Local energies for the transverse-field Ising model on a graph of five sites and seven bonds

The bonds ⟨ij⟩ are 1–2, 1–3, 1–4, 2–3, 2–4, 3–4, 4–5. With Pauli matrices, H = Σ J ZᵢZⱼ − Σ h Xᵢ. Enclose the lowest eigenvalue E₀ for
  (a) J = 1 on 1–2, 1–3, 2–3 and −1 elsewhere; h = 4 on sites 4, 5 and 3 elsewhere
  (b) J = 1; h = 1

Bounds are rounded outwards (lower ones down, upper ones up). Percentages come from the rounded numbers as printed.

(a) No off-diagonal element is positive, so by Perron–Frobenius some ground state is nonnegative and has every symmetry. Up to the site permutations (1 2 3) and (1 2), and flipping all spins, the amplitudes (with their weights) are ψ₁ on ↑↑↑↑↑ (2), ψ₂ on ↓↑↑↑↑ (6), ψ₃ on ↑↑↑↓↑ (2), ψ₄ on ↑↑↑↑↓ (2), ψ₅ on ↓↓↑↑↑ (6), ψ₆ on ↓↑↑↓↑ (6), ψ₇ on ↓↑↑↑↓ (6), ψ₈ on ↑↑↑↓↓ (2). The weight w counts the configurations that share an amplitude. H is symmetric for the squared norm Σ wψ², and ⟨H⟩ = Σ wψ(Hψ)/Σ wψ². On the amplitudes, H acts as
  (Hψ)₁ = −ψ₁ − 9ψ₂ − 4ψ₃ − 4ψ₄
  (Hψ)₂ = −3ψ₁ − 3ψ₂ − 6ψ₅ − 4ψ₆ − 4ψ₇
  (Hψ)₃ = −4ψ₁ + 7ψ₃ − 9ψ₆ − 4ψ₈
  (Hψ)₄ = −4ψ₁ + ψ₄ − 9ψ₇ − 4ψ₈
  (Hψ)₅ = −6ψ₂ − ψ₅ − 4ψ₆ − 4ψ₇ − 3ψ₈
  (Hψ)₆ = −4ψ₂ − 3ψ₃ − 4ψ₅ + ψ₆ − 6ψ₇
  (Hψ)₇ = −4ψ₂ − 3ψ₄ − 4ψ₅ − 6ψ₆ − ψ₇
  (Hψ)₈ = −4ψ₃ − 4ψ₄ − 9ψ₅ + 5ψ₈
The row sums are −18, −20, −10, −16, −18, −16, −18, −12, so E₀ ≥ −20 (Gershgorin).

For any positive ψ, the lowest level is a weighted average of the entry-by-entry ratios Hψ/ψ, as the overlap of ψ with that nonnegative ground state shows. So the least ratio is a lower bound (Barta), while ⟨H⟩ is an upper bound. ψ = (6, 6, 4, 5, 5, 5, 5, 4) gives Hψ = (−96, −106, −57, −80, −93, −81, −94, −61), with ratios of about −16, −17.67, −14.25, −16, −18.6, −16.2, −18.8, −15.25. The least gives E₀ ≥ −94/5 = −18.8, and ⟨H⟩ = (−1152 − 3816 − 456 − 800 − 2790 − 2430 − 2820 − 488)/(72 + 216 + 32 + 50 + 150 + 150 + 150 + 32) = −3688/213 ≤ −17.3145.

ψ = (16, 19, 10, 14, 17, 15, 17, 11) gives Hψ = (−283, −335, −173, −247, −292, −261, −293, −194), with ratios of about −17.69, −17.63, −17.3, −17.64, −17.18, −17.4, −17.24, −17.64. The least gives E₀ ≥ −283/16 = −17.6875, and ⟨H⟩ = (−9056 − 38190 − 3460 − 6916 − 29784 − 23490 − 29886 − 4268)/(512 + 2166 + 200 + 392 + 1734 + 1350 + 1734 + 242) ≤ −17.4129.

Hence −17.6875 ≤ E₀ ≤ −17.4129, a gap of 1.9% of the trial energy's depth below the best unsymmetrized configuration (at −3). Numerically (uncertified) E₀ ≈ −17.4153, so the lower bound has over 99% of the slack.

(b) Now
  (Hψ)₁ = 7ψ₁ − 3ψ₂ − ψ₃ − ψ₄
  (Hψ)₂ = −ψ₁ + ψ₂ − 2ψ₅ − ψ₆ − ψ₇
  (Hψ)₃ = −ψ₁ − ψ₃ − 3ψ₆ − ψ₈
  (Hψ)₄ = −ψ₁ + 5ψ₄ − 3ψ₇ − ψ₈
  (Hψ)₅ = −2ψ₂ − ψ₅ − ψ₆ − ψ₇ − ψ₈
  (Hψ)₆ = −ψ₂ − ψ₃ − ψ₅ − 3ψ₆ − 2ψ₇
  (Hψ)₇ = −ψ₂ − ψ₄ − ψ₅ − 2ψ₆ − ψ₇
  (Hψ)₈ = −ψ₃ − ψ₄ − 3ψ₅ + ψ₈
The row sums are 2, −4, −6, 0, −6, −8, −6, −4, so E₀ ≥ −8.

ψ = (2, 3, 5, 2, 4, 6, 4, 3) gives Hψ = (−2, −17, −28, −7, −23, −38, −25, −16), with ratios of about −1, −5.67, −5.6, −3.5, −5.75, −6.33, −6.25, −5.33. The least gives E₀ ≥ −19/3 ≥ −6.3334, and ⟨H⟩ = (−8 − 306 − 280 − 28 − 552 − 1368 − 600 − 96)/(8 + 54 + 50 + 8 + 96 + 216 + 96 + 18) = −1619/273 ≤ −5.9304.

ψ = (4, 9, 15, 5, 12, 20, 13, 8) gives Hψ = (−19, −52, −87, −26, −71, −122, −79, −48), with ratios of about −4.75, −5.78, −5.8, −5.2, −5.92, −6.1, −6.08, −6. The least gives E₀ ≥ −61/10 = −6.1, and ⟨H⟩ = (−152 − 2808 − 2610 − 260 − 5112 − 14640 − 6162 − 768)/(32 + 486 + 450 + 50 + 864 + 2400 + 1014 + 128) = −2032/339 ≤ −5.9941.

Hence −6.1 ≤ E₀ ≤ −5.9941, a gap of 3.5% of the trial energy's depth below the best unsymmetrized configuration (at −3). Numerically E₀ ≈ −5.9984, so the lower bound has 96% of the slack.